Certifying the spin gap of an 11-site piece of the triangular lattice in the Hubbard model

The sites, with one orbital each, lie on a triangular grid:

     1
   2   3
 4       5   6   7
   8   9      10
    11

The 14 nearest-neighbour bonds are 1–2–3, 5–6–7, 8–9, 1–3, 2–4, 3–5, 4–8, 5–9, 6–10, 7–10, 8–11 and 9–11. The Hamiltonian is H = −t Σ hᵢⱼ + U Σ nᵢ↑nᵢ↓, where hᵢⱼ = Σσ (c†ᵢσ cⱼσ + h.c.) hops along a bond. Here t = 1 and U = 6, so energies are in units of t.

For six electrons in this finite lattice model, E(S) is the lowest energy with total spin S. Which spin lies lowest, and by how much?

Bounds are rounded outwards (lower ones down, upper ones up). Gaps and percentages come from the rounded numbers.

The one-electron levels are −2.650, −2.105, −2, −1, −0.098, 1 (four times), 1.692 and 2.162, so six free electrons close a shell below a gap of 1.000. Site by site, the frontier orbitals are (0.41, 0.41, 0.41, 0, 0, 0, 0, −0.41, −0.41, 0, −0.41) at −2 and (0, 0.27, −0.27, 0.53, −0.53, 0, 0.27, 0.27, −0.27, 0.27, 0) at −1.

S | multiplets | free electrons | E(S) ≤ (Lanczos vector)
0 | 9,075 | −13.51 | −10.638
1 | 13,068 | −12.51 | −10.073
2 | 4,620 | −10.50 | −8.930
3 | 462 | −6.85 | −6.853

The trial states suggest Δ = E(1) − E(0) ≈ 0.565, but a positive lower bound on Δ needs a lower bound on E(1) above −10.638. We minimize ⟨H⟩ over moments for which ⟨A†B⟩ is a positive semidefinite matrix, and verify the dual solution in interval arithmetic. The sector enters as ⟨A†Z⟩ = 0 for Z = Σnᵢ − 6 and the total Sᶻ − S and S⁺, which annihilate a multiplet's top state. Moments are averaged over the four permutations of the sites that preserve H. Rung 0 draws A and B from 1, cᵢσ, nᵢ, nᵢ↑nᵢ↓, cᵢ↑cᵢ↓ and the spins Sᵢ, and each later rung adds a family, all together with adjoints, spin-rotated images and i ↔ j.

rung | added | moments | seconds | E(0) ≥ | E(1) ≥ | Δ ≥ | Δ ≤
0 | – | 206 and 373 | 0.2 | −13.511 | −12.511 | −1.873 | 3.438
1 | nᵢ↓cᵢ↑ on the 11 sites | 286 and 533 | 0.4 | −11.791 | −11.215 | −0.577 | 1.718
2 | Sᶻᵢcⱼ↑ + S⁻ᵢcⱼ↓ on the 14 bonds | 641 and 1276 | 2.4 | −10.928 | −10.508 | 0.130 | 0.855
3 | Sᶻᵢcₖ↑ + S⁻ᵢcₖ↓ on the 14 pairs i, k two bonds apart | 1245 and 2628 | 9.1 | −10.846 | −10.427 | 0.211 | 0.773
4 | nᵢcⱼ↑ on the 14 bonds | 2014 and 4217 | 29 | −10.744 | −10.216 | 0.422 | 0.671

Rung 2 is the first to prove Δ > 0, and the last bracket is 44% as wide as the expected gap. For the other spins, rung 1 without the condition on S⁺ gives E(S) ≥ −9.587 for all S ≥ 2. So the ground state is a singlet, and these bounds put every other spin at least 0.422 higher. The differences of each rung's two lower bounds, 0.576, 0.420, 0.419 and 0.528 from rung 1 on, are only estimates. At rung 2, a rotation-invariant mixture with only ⟨S²⟩ ≥ 2 has 641 moments and gives E(1) ≥ −10.928, a loss of 0.420. Keeping Sᶻ = 1 but dropping the condition on S⁺ gives −10.509, a loss of 0.001.

Some uncertified moments at rung 4, beside the symmetry-averaged trial states', are:

moment | S = 0, optimum | S = 0, trial | S = 1, optimum | S = 1, trial
⟨Sᶻ₁⟩ | 0.000 | 0.000 | 0.074 | 0.085
⟨Sᶻ₂⟩ | 0.000 | 0.000 | 0.094 | 0.117
⟨Sᶻ₃⟩ | 0.000 | 0.000 | 0.093 | 0.121
⟨Sᶻ₄⟩ | 0.000 | 0.000 | 0.174 | 0.195
⟨Sᶻ₅⟩ | 0.000 | 0.000 | 0.128 | 0.133
⟨Sᶻ₆⟩ | 0.000 | 0.000 | 0.036 | −0.012
⟨Sᶻ₇⟩ | 0.000 | 0.000 | 0.070 | 0.019
⟨h₁₂⟩ | 0.983 | 1.015 | 0.838 | 0.789
⟨h₁₃⟩ | 0.974 | 1.004 | 0.859 | 0.812
⟨h₂₃⟩ | 0.975 | 1.027 | 0.741 | 0.685
⟨h₂₄⟩ | 0.667 | 0.611 | 0.754 | 0.739
⟨h₃₅⟩ | 0.564 | 0.502 | 0.701 | 0.698
⟨h₅₆⟩ | 0.754 | 0.742 | 0.668 | 0.587
⟨h₆₇⟩ | 0.988 | 1.013 | 0.922 | 1.080
⟨h₇,₁₀⟩ | 0.979 | 0.987 | 0.984 | 1.091
electrons per orbital at −2.650 | 1.827 | 1.837 | 1.825 | 1.840
electrons per orbital at −2.105 | 1.800 | 1.825 | 1.601 | 1.820
electrons per orbital at −2.000 | 1.751 | 1.830 | 1.226 | 0.984
electrons per orbital at −1.000 | 0.258 | 0.110 | 0.914 | 0.960

For other values of U the first rungs give these lower bounds on Δ.

U | E(0) ≤ | E(1) ≤ | difference | rung 1 | rung 2
−8 | −27.931 | −23.102 | 4.829 | 2.863 | 3.499
−2 | −15.708 | −14.306 | 1.402 | 0.868 | 1.097
1 | −12.730 | −11.851 | 0.879 | 0.762 | 0.832
2 | −12.111 | −11.324 | 0.787 | 0.438 | 0.650
4 | −11.222 | −10.567 | 0.655 | −0.145 | 0.347
8 | −10.236 | −9.735 | 0.501 | −0.896 | −0.026
16 | −9.431 | −9.067 | 0.364 | −1.563 | −0.353